5 particles with the Coulomb repulsion 1/r in a periodic 3D cell

5 identical classical particles lie in a periodic cell of volume 5, which is the primitive cell of a bcc lattice. They and their images interact by v(r) = 1/r, in a uniform neutralizing background. Enclose e₀, the least value of the energy per particle e.

Bounds, including those on the frustration, are rounded outwards (lower ones down, upper ones up). Gaps come from the printed bounds.

The edges are 1.866, 1.866, 1.866, and the wave exp(2πik·x) with indices (n₁ n₂ n₃) has k² = q/2.321, where q = n₁² + n₂² + n₃² + n₁n₂ + n₁n₃ + n₂n₃. Take Ewald's split v = s + w with s = erfc(√π r)/r, and let a hat denote the Fourier transform. Then e = b + ½ Σ s(r) + ½ Σ m ŵ(k). The first sum is over a particle's partners and images, averaged over particles, and the second over k ≠ 0, with m = |Σ exp(2πik·x)|²/25. The constant is b = [−ŝ(0) − w(0)]/2 = −1.5. Both sums are nonnegative, and a particle's own images give 6.34×10⁻⁶, so e₀ ≥ −1.5000.

A Bravais lattice fits if its reciprocal basis has integer indices with determinant ±5. The best found are:
basis | q | first three r (partners) | ½ Σ s | ½ Σ m ŵ | e, at most
(1 −1 −1) (1 0 1) (1 1 −2) | 2, 3, 3 | 0.963 (4), 1.275 (8), 1.363 (4) | 0.03799 | 0.04202 | −1.4199
(1 0 0) (1 −2 1) (1 −1 −2) | 1, 3, 5 | 0.715 (2), 0.939 (2), 1.055 (2) | 0.1314 | 0.2009 | −1.167
(1 0 0) (1 −1 −1) (0 3 −2) | 1, 2, 7 | 0.609 (2), 1.119 (4), 1.219 (2) | 0.2194 | 0.2249 | −1.055
(1 0 0) (0 1 −1) (3 −2 −3) | 1, 1, 13 | 0.431 (2), 0.862 (2), 1.293 (2) | 0.6871 | 0.4332 | −0.37
None of 304 numerical descents beats the first.

Following Delsarte and Yudin, move a function g(x) = Σ g_k cos(2πk·x)/5 from the first sum to the second. Both stay nonnegative if g lies below s summed over images and g_k ≥ −ŵ(k), and the bound rises by [g₀ − g(0)]/2. Linear programs find g, and Taylor bounds on boxes prove the inequality. Gaps are relative to the 0.0801 between b and the upper bound. Unused waves have g_k = 0, so their ½ Σ m ŵ is dropped, which is listed for the best trial on the same scale. The relaxed (dual) optimum can give an unused wave an impossible m ≤ −0.002, and the first with k² < 5.5 is named.
q up to | waves | lower bound | gap | dropped | violated | seconds
1 | 12 | −1.4696 | 62% | 52% | – | 0.1
2 | 18 | −1.4545 | 43% | 22% | – | 0.1
5 | 78 | −1.4341 | 18% | under 0.1% | – | 0.2
8 | 140 | −1.4340 | 18% | under 0.1% | – | 0.2
11 | 224 | −1.4340 | 18% | under 0.1% | – | 0.2
So −1.4340 ≤ e₀ ≤ −1.4199.

Some waves of the best certificate, with m averaged over those related by symmetry (uncertified; 0 means zero within the solvers' tolerance):
indices | number | q | k | ŵ | ŵ + g_k | m, relaxed | m, trial
(1 0 0) | 12 | 1 | 0.656 | 0.191 | 0.174 | 0 | 0
(1 1 −1) | 6 | 2 | 0.928 | 0.0246 | 0 | 0.21 | 0.33
(2 0 −1) | 24 | 3 | 1.137 | 0.00424 | 0 | 0.39 | 0.33
(2 0 0) | 12 | 4 | 1.313 | 0.000822 | 0 | 0.045 | 0
(2 1 −1) | 24 | 5 | 1.468 | 0.000170 | 0 | 0.21 | 0.17
(3 −1 −1) | 8 | 6 | 1.608 | 3.66×10⁻⁵ | 0 | 0.31 | 0
(3 0 −1) | 48 | 7 | 1.737 | 8.09×10⁻⁶ | 0 | 0.020 | 0.33
(2 2 −2) | 6 | 8 | 1.857 | 1.83×10⁻⁶ | 0 | 0.031 | 0.33
(3 0 0) | 12 | 9 | 1.969 | 4.20×10⁻⁷ | 0 | 0.82 | 0
Over all waves, and from unrounded values, the trial's ½ Σ (ŵ + g_k) m is under 1% of the gap, and its pairs' s − g is the rest.

The infinite bcc crystal has e = −1.4442. This cell provably frustrates it, by between 0.010 and 0.025 per particle.